An exciton in a polarizable monolayer in a magnetic field

The Rytova–Keldysh attraction with screening length r₀ = 0.5 is v = ∫₀^∞ e^(−t) dt/√(r² + 0.25t²). In excitonic units the relative motion in the continuum plane has H = −½∇² + V, with V = −v + 0.0000125r² for equal masses and zero pseudomomentum in a field B = 0.01. Enclose E, the lowest level with angular momentum m = 3.

Bounds are rounded outwards (lower ones down, upper ones up), and coefficients so as to lower each tangent and raise the parabola. Gaps and percentages come from the printed numbers.

On radial functions, with measure r dr, H = −½(d²/dr² + (1/r)d/dr) + 4.5/r² + V. Near 0, v ≈ 2 ln(0.5615/r) + 4r, and far out v ≈ 1/r − 0.25/r³. Since V ≥ −1/r, the Coulomb level with no nodes, n = 7/2, gives E ≥ −1²/(2·3.5²) = −2/49. V is convex in 1/r, so it lies above its tangent at r = 12, 0.00511 − 1.039/r. Hence E ≥ 0.00511 − 1.039²/(2·3.5²) ≥ −0.03896. V is concave in r², so it lies below the parabola −0.0998 + 0.0001602r² that touches at r = 15. Its frequency is ω = √0.0003204, so E ≤ −0.0998 + 4ω ≤ −0.0282.

The positive function ψ = r³ (r + 53)^(5.83) exp(−0.39r) has
  Hψ/ψ = V − 0.07605 + 0.98/r + 2.6587/(r + 53) − 14.07945/(r + 53)².
Interval arithmetic shows that this exceeds −0.0386 everywhere, so by Barta's theorem E does too.
Some values, each from the unrounded v:
r | r·v | V | tangent | parabola | Hψ/ψ
0.4 | 0.705 | −1.76 | −2.59 | −0.0998 | 0.657
1 | 0.881 | −0.881 | −1.03 | −0.0996 | 0.0672
3 | 0.977 | −0.325 | −0.341 | −0.0984 | −0.0319
7 | 0.995 | −0.142 | −0.143 | −0.0920 | −0.0372
10 | 0.998 | −0.0985 | −0.0988 | −0.0838 | −0.0379
20 | 0.999 | −0.0450 | −0.0468 | −0.0357 | −0.0382
30 | 1.00 | −0.0221 | −0.0295 | 0.0444 | −0.0355
70 | 1.00 | 0.0470 | −0.00973 | 0.685 | 0.00560

Temple's E ≥ ⟨H⟩ − variance/(ρ − ⟨H⟩) needs a floor ρ under all but one level of m = 3. The tangent at r = 18, with n = 9/2, gives 0.01206 − 1.144²/(2·4.5²) ≥ −0.02026. That is used as ρ. The trial φ = r³ (1 + 0.37r)exp(−0.37r) has Hφ = r³ (0.5476 − 0.0253265r)exp(−0.37r) + Vφ, so ⟨H⟩ ≈ 0.045633 − 0.085907 + 0.002344 = −0.037930, the first term being kinetic, with variance 1.12e-5. Subtracting 1.12e-5/0.0177 gives E ≥ −0.03857.

Lehmann's and Ritz's bounds from r³ (1 + αr)exp(−αr), with a geometric sequence of α chosen afresh in each row. The moments (uncertified) are Ritz's, and the variance is that of the mixture with the highest Temple bound. Gaps are relative to the last ⟨v⟩.
functions | first α | ratio | ⟨r⟩ | ⟨v⟩ | variance | lower | upper | gap/⟨v⟩ | seconds, given the α
1 | 0.37 | – | 13.0 | 0.0859 | 1.1e-5 | −0.03857 | −0.03792 | 0.0076 | 0.004
2 | 0.33 | 1.5 | 13.4 | 0.0848 | 3.0e-6 | −0.03815 | −0.03797 | 0.0021 | 0.004
3 | 0.39 | 1.2 | 13.2 | 0.0856 | 8.1e-7 | −0.038039 | −0.038000 | 4.6e-4 | 0.006
5 | 0.4 | 1.2 | 13.2 | 0.0854 | 2.9e-7 | −0.0380154 | −0.0380080 | 8.7e-5 | 0.007
8 | 0.3 | 1.2 | 13.2 | 0.0853 | 2.9e-9 | −0.03801082 | −0.03801066 | 1.9e-6 | 0.01
12 | 0.3 | 1.2 | 13.2 | 0.0853 | 5.6e-11 | −0.0380106648 | −0.0380106618 | 3.5e-8 | 0.01

So −0.0380106648 ≤ E ≤ −0.0380106618. Half of the variance comes from r < 3.9 with one function, and from r < 45 with 12. Relative to ⟨v⟩, the earlier lower bounds fall short of the best upper one by 3.3% (Coulomb), 1.1% (tangent) and 0.69% (Barta).

Varying r₀:
r₀ | tangent | parabola | lower | upper
0.175 | −0.03905 | −0.0282 | −0.038221 | −0.038218
0.35 | −0.03898 | −0.0282 | −0.038131 | −0.038129
0.5 | −0.03896 | −0.0282 | −0.038011 | −0.038010
0.7 | −0.03878 | −0.028 | −0.037803 | −0.037801
1.4 | −0.03804 | −0.0276 | −0.036762 | −0.036761